Local energies for the four-state quantum Potts model on a square

The bonds ⟨ij⟩ are 1–2, 1–4, 2–3, 3–4. Each site has one of four colours. A bond with equal colours has energy J, and each change of one site's colour has amplitude −h. Enclose the lowest eigenvalue E₀ for
  (a) J = −2; h = 1
  (b) J = 3; h = 2

Bounds are rounded outwards (lower ones down, upper ones up). Percentages come from the rounded numbers as printed.

(a) No off-diagonal element is positive, so by Perron–Frobenius some ground state is nonnegative and has every symmetry. Up to the site permutations (1 2 3 4) and (1 3), and renaming the colours, the amplitudes (with their weights) are ψ₁ on AAAA (4), ψ₂ on AAAB (48), ψ₃ on AABB (24), ψ₄ on AABC (96), ψ₅ on ABAB (12), ψ₆ on ABAC (48), ψ₇ on ABCD (24). The weight w counts the configurations that share an amplitude. H is symmetric for the squared norm Σ wψ², and ⟨H⟩ = Σ wψ(Hψ)/Σ wψ². On the amplitudes, H acts as
  (Hψ)₁ = −8ψ₁ − 12ψ₂
  (Hψ)₂ = −ψ₁ − 6ψ₂ − 2ψ₃ − 4ψ₄ − ψ₅ − 2ψ₆
  (Hψ)₃ = −4ψ₂ − 4ψ₃ − 8ψ₄
  (Hψ)₄ = −2ψ₂ − 2ψ₃ − 6ψ₄ − 2ψ₆ − 2ψ₇
  (Hψ)₅ = −4ψ₂ − 8ψ₆
  (Hψ)₆ = −2ψ₂ − 4ψ₄ − 2ψ₅ − 2ψ₆ − 2ψ₇
  (Hψ)₇ = −8ψ₄ − 4ψ₆
The row sums are −20, −16, −16, −14, −12, −12, −12, so E₀ ≥ −20 (Gershgorin).

For any positive ψ, the lowest level is a weighted average of the entry-by-entry ratios Hψ/ψ, as the overlap of ψ with that nonnegative ground state shows. So the least ratio is a lower bound (Barta), while ⟨H⟩ is an upper bound. ψ = (5, 3, 3, 2, 2, 2, 2) gives Hψ = (−76, −43, −40, −32, −28, −26, −24), with ratios of about −15.2, −14.33, −13.33, −16, −14, −13, −12. The least gives E₀ ≥ −16, and ⟨H⟩ = (−1520 − 6192 − 2880 − 6144 − 672 − 2496 − 1152)/(100 + 432 + 216 + 384 + 48 + 192 + 96) = −5264/367 ≤ −14.3433.

ψ = (15, 8, 8, 6, 5, 5, 5) gives Hψ = (−216, −118, −112, −88, −72, −70, −68), with ratios of about −14.4, −14.75, −14, −14.67, −14.4, −14, −13.6. The least gives E₀ ≥ −59/4 = −14.75, and ⟨H⟩ = (−12960 − 45312 − 21504 − 50688 − 4320 − 16800 − 8160)/(900 + 3072 + 1536 + 3456 + 300 + 1200 + 600) = −6656/461 ≤ −14.4381.

ψ = (63, 34, 32, 25, 21, 20, 20) gives Hψ = (−912, −492, −464, −362, −296, −290, −280), with ratios of about −14.48, −14.47, −14.5, −14.48, −14.10, −14.5, −14. The least gives E₀ ≥ −29/2 = −14.5, and ⟨H⟩ = (−229824 − 802944 − 356352 − 868800 − 74592 − 278400 − 134400)/(15876 + 55488 + 24576 + 60000 + 5292 + 19200 + 9600) ≤ −14.4465.

Hence −14.5 ≤ E₀ ≤ −14.4465, a gap of 0.83% of the trial energy's depth below the best unsymmetrized configuration (at −8). Numerically (uncertified) E₀ ≈ −14.4476, so the lower bound has 98% of the slack.

(b) Now
  (Hψ)₁ = 12ψ₁ − 24ψ₂
  (Hψ)₂ = −2ψ₁ + 2ψ₂ − 4ψ₃ − 8ψ₄ − 2ψ₅ − 4ψ₆
  (Hψ)₃ = −8ψ₂ + 6ψ₃ − 16ψ₄
  (Hψ)₄ = −4ψ₂ − 4ψ₃ − 5ψ₄ − 4ψ₆ − 4ψ₇
  (Hψ)₅ = −8ψ₂ − 16ψ₆
  (Hψ)₆ = −4ψ₂ − 8ψ₄ − 4ψ₅ − 4ψ₆ − 4ψ₇
  (Hψ)₇ = −16ψ₄ − 8ψ₆
The row sums are −12, −18, −18, −21, −24, −24, −24, so E₀ ≥ −24.

ψ = (3, 4, 4, 5, 6, 6, 6) gives Hψ = (−60, −90, −88, −105, −128, −128, −128), with ratios of about −20, −22.5, −22, −21, −21.33, −21.33, −21.33. The least gives E₀ ≥ −45/2 = −22.5, and ⟨H⟩ = (−720 − 17280 − 8448 − 50400 − 9216 − 36864 − 18432)/(36 + 768 + 384 + 2400 + 432 + 1728 + 864) = −620/29 ≤ −21.3793.

ψ = (8, 11, 11, 13, 16, 16, 16) gives Hψ = (−168, −238, −230, −281, −344, −340, −336), with ratios of about −21, −21.64, −20.91, −21.62, −21.5, −21.25, −21. The least gives E₀ ≥ −238/11 ≥ −21.6364, and ⟨H⟩ = (−5376 − 125664 − 60720 − 350688 − 66048 − 261120 − 129024)/(256 + 5808 + 2904 + 16224 + 3072 + 12288 + 6144) ≤ −21.3859.

ψ = (34, 46, 45, 54, 67, 66, 65) gives Hψ = (−696, −986, −962, −1158, −1424, −1408, −1392), with ratios of about −20.47, −21.43, −21.38, −21.44, −21.25, −21.33, −21.42. The least gives E₀ ≥ −193/9 ≥ −21.4445, and ⟨H⟩ = (−94656 − 2177088 − 1038960 − 6003072 − 1144896 − 4460544 − 2171520)/(4624 + 101568 + 48600 + 279936 + 53868 + 209088 + 101400) ≤ −21.3879.

Hence −21.4445 ≤ E₀ ≤ −21.3879, a gap of 0.26% of the trial energy's depth below the best unsymmetrized configuration (at 0). Numerically E₀ ≈ −21.3883, so the lower bound has over 99% of the slack.